Proving Temple's hypothesis for ¹A₁, ³A₁ and ³B₂ in LiH₂³⁺ (isosceles triangle with apex angle 90°, R = 2.5 bohr)

Two electrons move in the continuum around fixed nuclei: H(1) and H(2) are each a distance R from Li, at an angle of 90°, where R = 2.5. In atomic units Ĥ = h₁ + h₂ + 1/r₁₂, with h = −∇²/2 − 1/r_H(1) − 3/r_Li − 1/r_H(2). Energies omit the nuclear repulsion, 2·3/2.5 + 1/3.536 ≈ 2.683. The point group is C2v, with H(1) at (0, 1.77, −1.06), Li at (0, 0, 0.71) and H(2) at (0, −1.77, −1.06). In each of the sectors ¹A₁ (totally symmetric), ³A₁ and ³B₂ (transforming like y), the levels are E₀ ≤ E₁ ≤ …, with each multiplet counted once. How much repulsion must a bound on E₁ keep for Temple's inequality to bound E₀?

Bounds are rounded outwards (lower ones and ρ down, upper ones up). Gaps and widths come from the printed numbers, and the gaps are rounded up.

For a normalized ψ of K symmetrized correlated Gaussians, λ = ⟨Ĥ⟩ is an upper bound and r = (Ĥ − λ)ψ is the residual. If λ < ρ ≤ E₁, then (Ĥ − E₀)(Ĥ − ρ) ≥ 0, which gives Temple's E₀ ≥ λ − ‖r‖²/(ρ − λ). Even with half its kinetic energy, h is certified to stay above −10.9. So with T the electrons' kinetic energy and any s > 0, Ĥ + c ≥ (T + s)/2 for c = 21.8 + s/2. Dividing the product by Ĥ + c discounts the residual's short wavelengths, and gives the weighted bound E₀ ≥ λ − μ(ρ + c)/(ρ − λ) for a certified μ ≥ 2⟨r|(T + s)⁻¹|r⟩. Both norms are rounded up far enough to cover the rounding of λ.

The states of h below −0.59 are counted by the eigenvalues above 1 of its Birman–Schwinger kernel. Expanding that in 1950 Sturmians, with a bound on the rest, shows that eigenvalue number 30 is at most 0.984, so there are only 29: 12×a₁ + 7×b₂ + 7×b₁ + 3×a₂. Gaussian orbitals |i⟩ approximate those, and 7×a₁ + 4×b₂ + 3×b₁ + a₂ more, marked °, allow for correlation. Bounds on their residuals prove h ≥ Σ eᵢ|i⟩⟨i| − 0.59(1 − P), where P projects on all 44. These are the main ones used below, with their radius about the centre of charge, their mean inverse distance from each kind of centre (which shows where they sit) and their e:

orbital | √⟨r²⟩ | ⟨1/r_H(1)⟩ | ⟨1/r_Li⟩ | e
1a₁ | 0.903 | 0.40 | 3.01 | −5.314
2a₁ | 1.73 | 0.62 | 0.68 | −2.223
1b₂ | 1.90 | 0.60 | 0.64 | −2.080
3a₁ | 2.2 | 0.33 | 0.79 | −1.745
2b₂ | 2.3 | 0.59 | 0.59 | −1.531
4a₁ | 2.5 | 0.58 | 0.60 | −1.405
5a₁ | 2.7 | 0.43 | 0.42 | −1.252
6a₁ | 3.3 | 0.32 | 0.40 | −1.089
3b₂ | 3.6 | 0.32 | 0.39 | −1.053
7a₁ | 4.2 | 0.25 | 0.38 | −0.921
4b₂ | 3.8 | 0.35 | 0.32 | −0.830
5b₂ | 4.4 | 0.30 | 0.29 | −0.789
13a₁° | 3.7 | 0.32 | 0.55 | −0.536
8b₂° | 3.8 | 0.42 | 0.53 | −0.361
19a₁° | 1.3 | 0.40 | 4.40 | 2.515

Without repulsion a configuration has its bare energy, the sum of its e. A state with an electron outside P is only known to lie above −5.314 − 0.59 = −5.904, a ceiling on every bound from these orbitals. Bazley's projection restores part of the repulsion: by Cauchy–Schwarz, 1/r₁₂ is at least the operator that is (Q r₁₂ Q)⁻¹ on a set Q of configurations and 0 elsewhere, so that replacement lowers every level. A bound is set either by an eigenvalue of the matrix inside Q or by something left outside. Q starts from the lowest two configurations. Each later step adds the lowest one outside if that holds the bound down, and otherwise the one that gains most at that step. The first few give a certificate: with their bare energies D on a diagonal and a rounded matrix M ≥ Q r₁₂ Q, completing squares in D + M⁻¹ − x leaves as many negative ones as there are eigenvalues below x. That is done with the exact M⁻¹ and shown rounded, without terms under 0.0005, and rounding M and x can leave it a little below the table's row for the same configurations. The conclusions use each table's last row, and not these short certificates. Each table also shows how far below λ the two bounds on E₀ fall with that ρ, rounded up.

¹A₁ has 19·20/2 (a₁⊗a₁) + 11·12/2 (b₂⊗b₂) + 10·11/2 (b₁⊗b₁) + 4·5/2 (a₂⊗a₂) = 321 configurations. With K = 128 (13 s), λ = −8.88542832, ‖r‖² = 0.366, s = 5, c = 24.3 and μ = 9.34×10⁻⁷.

added to Q | its bare energy | ρ set by | ρ | ρ − λ | Temple gap | weighted gap
nothing |  | 1a₁ 2a₁ | −7.537 | 1.34842832 | 0.272 | 0.00001162
(1a₁)² | −5.314 − 5.314 = −10.628 | 1a₁ 2a₁ | −7.537 | 1.34842832 | 0.272 | 0.00001162
1a₁ 2a₁ | −5.314 − 2.223 = −7.537 | 1a₁ 3a₁ | −7.059 | 1.82642832 | 0.201 | 0.00000882
1a₁ 3a₁ | −5.314 − 1.745 = −7.059 | Q's matrix | −7.021 | 1.86442832 | 0.197 | 0.00000866
1a₁ 4a₁ | −5.314 − 1.405 = −6.719 | Q's matrix | −7.004 | 1.88142832 | 0.195 | 0.00000859
1a₁ 6a₁ | −5.314 − 1.089 = −6.403 | Q's matrix | −7.000 | 1.88542832 | 0.195 | 0.00000858
1a₁ 19a₁° | −5.314 + 2.515 = −2.799 | Q's matrix | −6.997 | 1.88842832 | 0.194 | 0.00000856
all 321 |  | Q's matrix | −6.963 | 1.92242832 | 0.191 | 0.00000843

Dropping the repulsion already gives ρ > λ. For the first three, with x = −7.021:

rows of M | rows of M⁻¹, to four decimals | diagonal of D + M⁻¹ − x
0.729  −0.144  0.147 | 1.4117  0.0926  −0.1074 | −2.1953
−0.144  1.981  −0.185 | 0.0926  0.5158  0.0461 | −0.0002
0.147  −0.185  1.773 | −0.1074  0.0461  0.5777 | 0.5397

The quadratic form is about −2.195(v₁ − 0.042v₂ + 0.049v₃)² + 0.545(v₃ + 0.076v₂)² + 0.0006v₂². Outside Q nothing is below 1a₁ 4a₁ at −6.719, so E₁ ≥ −7.021.

³A₁ has 19·18/2 (a₁⊗a₁) + 11·10/2 (b₂⊗b₂) + 10·9/2 (b₁⊗b₁) + 4·3/2 (a₂⊗a₂) = 277 configurations. With K = 256 (45 s), λ = −6.9888686, ‖r‖² = 0.288, s = 5, c = 24.3 and μ = 2.16×10⁻⁶.

added to Q | its bare energy | ρ set by | ρ | ρ − λ | Temple gap | weighted gap
nothing |  | 1a₁ 3a₁ | −7.059 | −0.0701314 | no bound | no bound
1a₁ 2a₁ | −5.314 − 2.223 = −7.537 | Q's matrix | −7.045 | −0.0561314 | no bound | no bound
1a₁ 3a₁ | −5.314 − 1.745 = −7.059 | 1a₁ 4a₁ | −6.719 | 0.2698686 | 1.07 | 0.0001408
1a₁ 4a₁ | −5.314 − 1.405 = −6.719 | 1a₁ 5a₁ | −6.566 | 0.4228686 | 0.682 | 0.0000906
1a₁ 5a₁ | −5.314 − 1.252 = −6.566 | Q's matrix | −6.510 | 0.4788686 | 0.602 | 0.0000803
1a₁ 7a₁ | −5.314 − 0.921 = −6.235 | Q's matrix | −6.501 | 0.4878686 | 0.591 | 0.0000789
1a₁ 13a₁° | −5.314 − 0.536 = −5.850 | Q's matrix | −6.493 | 0.4958686 | 0.581 | 0.0000776
all 277 |  | Q's matrix | −6.466 | 0.5228686 | 0.551 | 0.0000737

In this order it takes two configurations to lift ρ above λ. For the first three, with x = −6.51:

rows of M | rows of M⁻¹, to four decimals | diagonal of D + M⁻¹ − x
2.033  −0.155  −0.535 | 0.5238  0.0440  0.1084 | −0.5032
−0.155  1.839  0.002 | 0.0440  0.5475  0.0087 | −0.0015
−0.535  0.002  2.584 | 0.1084  0.0087  0.4094 | 0.2004

The quadratic form is about −0.503(v₁ − 0.087v₂ − 0.215v₃)² + 0.224(v₃ + 0.081v₂)² + 0.0009v₂². Outside Q nothing is below 1a₁ 5a₁ at −6.566, so E₁ ≥ −6.566.

³B₂ has 19·11 (a₁⊗b₂) + 10·4 (b₁⊗a₂) = 249 configurations. With K = 256 (45 s), λ = −6.8462951, ‖r‖² = 0.290, s = 5, c = 24.3 and μ = 2.01×10⁻⁶.

added to Q | its bare energy | ρ set by | ρ | ρ − λ | Temple gap | weighted gap
nothing |  | 1a₁ 2b₂ | −6.845 | 0.0012951 | 224 | 0.0270903
1a₁ 1b₂ | −5.314 − 2.080 = −7.394 | 1a₁ 2b₂ | −6.845 | 0.0012951 | 224 | 0.0270903
1a₁ 2b₂ | −5.314 − 1.531 = −6.845 | 1a₁ 3b₂ | −6.367 | 0.4792951 | 0.606 | 0.0000753
1a₁ 3b₂ | −5.314 − 1.053 = −6.367 | Q's matrix | −6.365 | 0.4812951 | 0.603 | 0.0000750
1a₁ 8b₂° | −5.314 − 0.361 = −5.675 | Q's matrix | −6.359 | 0.4872951 | 0.596 | 0.0000741
1a₁ 4b₂ | −5.314 − 0.830 = −6.144 | Q's matrix | −6.354 | 0.4922951 | 0.590 | 0.0000733
1a₁ 5b₂ | −5.314 − 0.789 = −6.103 | Q's matrix | −6.349 | 0.4972951 | 0.584 | 0.0000726
all 249 |  | Q's matrix | −6.322 | 0.5242951 | 0.554 | 0.0000690

Dropping the repulsion already gives ρ > λ. For the first three, with x = −6.368:

rows of M | rows of M⁻¹, to four decimals | diagonal of D + M⁻¹ − x
2.02  −0.52  −0.40 | 0.5378  0.1179  0.0628 | −0.4882
−0.52  2.35  0.04 | 0.1179  0.4515  0.0087 | −0.0255
−0.40  0.04  3.35 | 0.0628  0.0087  0.3059 | 0.3069

The quadratic form is about −0.488(v₁ − 0.242v₂ − 0.129v₃)² + 0.315(v₃ + 0.076v₂)² + 0.0012v₂². Outside Q nothing is below 1a₁ 4b₂ at −6.144, so E₁ ≥ −6.368, against the table's −6.365.

Below, E₀ is enclosed by λ and the smallest gap. Separate Ritz calculations bound E₁ from above. The width of E₀'s enclosure is given relative to the ionization energy (the ion's ground energy, from a separate trial function, less this level's upper bound: −5.301 + 8.885 = 3.584 for ¹A₁, −5.301 + 6.988 = 1.687 for ³A₁, −5.301 + 6.846 = 1.545 for ³B₂).

sector | leading configurations of E₀ → E₁ (uncertified) | E₀ | width | E₁ | E₁ − E₀
¹A₁ | (1a₁)² (96%) → 1a₁ 2a₁ (90%) | [−8.88543675, −8.88542832] | 0.00024% | [−6.963, −6.934] | [1.922, 1.952]
³A₁ | 1a₁ 2a₁ (95%) → 1a₁ 3a₁ (91%) | [−6.9889423, −6.9888686] | 0.0044% | [−6.466, −6.446] | [0.522, 0.543]
³B₂ | 1a₁ 1b₂ (92%) → 1a₁ 2b₂ (86%) | [−6.8463641, −6.8462951] | 0.0045% | [−6.322, −6.294] | [0.524, 0.553]

The second Ritz value of ψ's Gaussians, −6.905 in ¹A₁ and −6.443 in ³A₁, is above E₁ and would be a false ρ. The lowest triplet is ³A₁, as the same methods give ³B₂ ≥ −6.8463641, ³B₁ ≥ −6.553 and ³A₂ ≥ −6.104.